Magnetization curves of an Ising model on the triangular bilayer, with J₁, J₁′ and J₃

The infinite triangular bilayer consists of the integer points (x, y, z) with z = 0 or 1, with metric R² = x² + xy + y² + z². Each site has a spin σ = ±1, and H = Σ J σᵢσⱼ, counting each pair once, with couplings labelled by symmetry class.

class | R² | example | pairs per site
1 | 1 | (0,0,0) to (1,0,0), Δz = 0 | 3
1′ | 1 | (0,0,0) to (0,0,1), Δz = ±1 | 1/2
3 | 3 | (0,0,0) to (1,1,0) | 3

Bound the least energy per site E₀ at each magnetization M from 0 to 1, for (J₁, J₁′, J₃) = (10, 2, 1), (12, 2, 5), (4, −1, 1) and (12, 7, −8).

With spatial averages M = ⟨σ⟩ and C = ⟨σᵢσⱼ⟩, the energy per site is E = 3J₁C₁ + (1/2)J₁′C₁′ + 3J₃C₃. An inequality that holds in every state of a small cluster can be averaged over all the cluster's symmetry images. That makes it a linear constraint on these moments in any configuration, periodic or not. Below, a, b, c, … are the values on a cluster's sites, in order, and brackets give the classes of their pairs. Coexisting domains of two structures attain the chord between their points (M, E). Kanamori's method proves a chord to be E₀ by writing E minus the chord as a sum of nonnegative terms.

For (10, 2, 1), E = 30C₁ + C₁′ + 3C₃. A search of periodic cells suggests these structures, with moments (M, C₁, C₁′, C₃):
I: σ = −1 only where y + z ≡ 0 mod 2 (4-site cell); (0, −1/3, −1, −1/3); E = −12
II: σ = −1 only where x − y − z ≡ 0 mod 3 (6-site cell); (1/3, −1/3, −1/3, 1); E = −22/3
III: σ = −1 only at (0,0,0), (0,1,1), with periods (2,0,0), (0,2,0) (8-site cell); (1/2, 0, 0, 0); E = 0
IV: σ = +1 everywhere; (1, 1, 1, 1); E = 34

On the pair a (0,0,0), b (0,0,1) [in class 1′], L₁ = ⟨(1−a)(1−b)⟩ = 1 − 2M + C₁′ ≥ 0.
On the equilateral triangle a (0,0,0), b (1,0,0), c (0,1,0) [all pairs in class 1], ⟨(a+b+c)²⟩ = 3 + 6C₁ ≥ 1, as the sum is odd, so L₂ = 1 + 3C₁ ≥ 0.
On the rhombus a (0,0,0), b (1,0,0), c (0,1,0), d (1,1,0) [ab, ac, bc, bd, cd in class 1; ad in 3], ⟨(a+b+c+d−1)²⟩ = 5 − 8M + 10C₁ + 2C₃ ≥ 1, so L₃ = 2 − 4M + 5C₁ + C₃ ≥ 0.
Chord I–II is exact, as E − (14M − 12) = L₁ + 5L₂ + 3L₃ ≥ 0.
On (0,0,0), (1,0,0) [in class 1], L₄ = ⟨(1−a)(1−b)⟩ = 1 − 2M + C₁ ≥ 0.
Chord II–III is exact, as E − (44M − 22) = L₁ + 3L₃ + 15L₄ ≥ 0.
On (0,0,0), (1,1,0) [in class 3], L₅ = ⟨(1−a)(1−b)⟩ = 1 − 2M + C₃ ≥ 0.
Chord III–IV is exact, as E − (68M − 34) = L₁ + 30L₄ + 3L₅ ≥ 0.

So in a field, with energy E − hM, M = 0 for 0 < h < 14, M = 1/3 for 14 < h < 44, M = 1/2 for 44 < h < 68 and M = 1 for h > 68. A linear program at fixed M also bounds E₀, starting from the range that the one-site moment leaves each term alone (Fréchet's inequalities). The table gives its bound at the M of I, II and III as larger clusters are admitted, and the worst gap there, relative to the 12 by which I beats a random arrangement with the same M, which has E = 0.

M | 0 | 1/3 | 1/2 | gap
each term alone (Fréchet) | −34 | −34/3 | 0 | 183%
plus L on ≤ 3 sites | −14 | −34/3 | 0 | 33%
plus L on ≤ 4 sites | −12 | −22/3 | 0 | 0

For (12, 2, 5), E = 36C₁ + C₁′ + 15C₃. The candidates are:
I: M = 0, E = −18
III: M = 1/2, E = 0
IV: M = 1, E = 52

On the centred triangle a (1,−1,0), b (−1,0,0), c (0,0,0), d (0,1,0) [ac, bc, cd in 1; ab, ad, bd in 3], ⟨(a+b+c+d−1)²⟩ = 5 − 8M + 6C₁ + 6C₃ ≥ 1, so L₆ = 2 − 4M + 3C₁ + 3C₃ ≥ 0.
Chord I–III is exact, as E − (36M − 18) = L₁ + (21/4)L₃ + (13/4)L₆ ≥ 0.
Chord III–IV is exact, as E − (104M − 52) = L₁ + 36L₄ + 15L₅ ≥ 0.
So M = 0 for 0 < h < 36, M = 1/2 for 36 < h < 104 and M = 1 for h > 104. At M = 0 the linear program's bound, with Fréchet's inequalities always kept, drops from −18 to −116/5 without L₆. No other single L matters there.

For (4, −1, 1), E = 12C₁ − (1/2)C₁′ + 3C₃. The candidates are:
V: σ = −1 only where y ≡ 0 mod 2 (4-site cell); (0, −1/3, 1, −1/3); E = −11/2
VI: σ = −1 only at (0,0,0), (0,0,1), with periods (2,0,0), (0,2,0) (8-site cell); (1/2, 0, 1, 0); E = −1/2
IV: M = 1, E = 29/2

Chord V–VI is exact, as E − (10M − 11/2) = (9/4)L₃ + (1/4)L₆ + (1/2)(1 − C₁′) ≥ 0.
Chord VI–IV is exact, as E − (30M − 31/2) = 12L₄ + 3L₅ + (1/2)(1 − C₁′) ≥ 0.
So M = 0 for 0 < h < 10, M = 1/2 for 10 < h < 30 and M = 1 for h > 30. At M = 0 the linear program's bound drops from −11/2 to −59/10 without L₆. No other single L matters there.

For (12, 7, −8), E = 36C₁ + (7/2)C₁′ − 24C₃. The candidates are:
VII: σ = −1 only at (0,0,0), (0,1,0), (1,0,1), with periods (1,1,0), (−1,2,0) (6-site cell); (0, −1/3, −1, 1); E = −79/2
II: M = 1/3, E = −223/6
IV: M = 1, E = 31/2

Chord VII–II is exact, as E − (7M − 79/2) = (7/2)L₁ + 12L₂ + 24(1 − C₃) ≥ 0.
Chord II–IV is exact, as E − (79M − 127/2) = (7/2)L₁ + 36L₄ + 24(1 − C₃) ≥ 0.
So M = 0 for 0 < h < 7, M = 1/3 for 7 < h < 79 and M = 1 for h > 79. At M = 0 the linear program's bound drops from −79/2 to −491/10 without L₂. No other single L matters there.

The searches whose results were kept took under 0.01 s, with candidate clusters and inequalities already listed.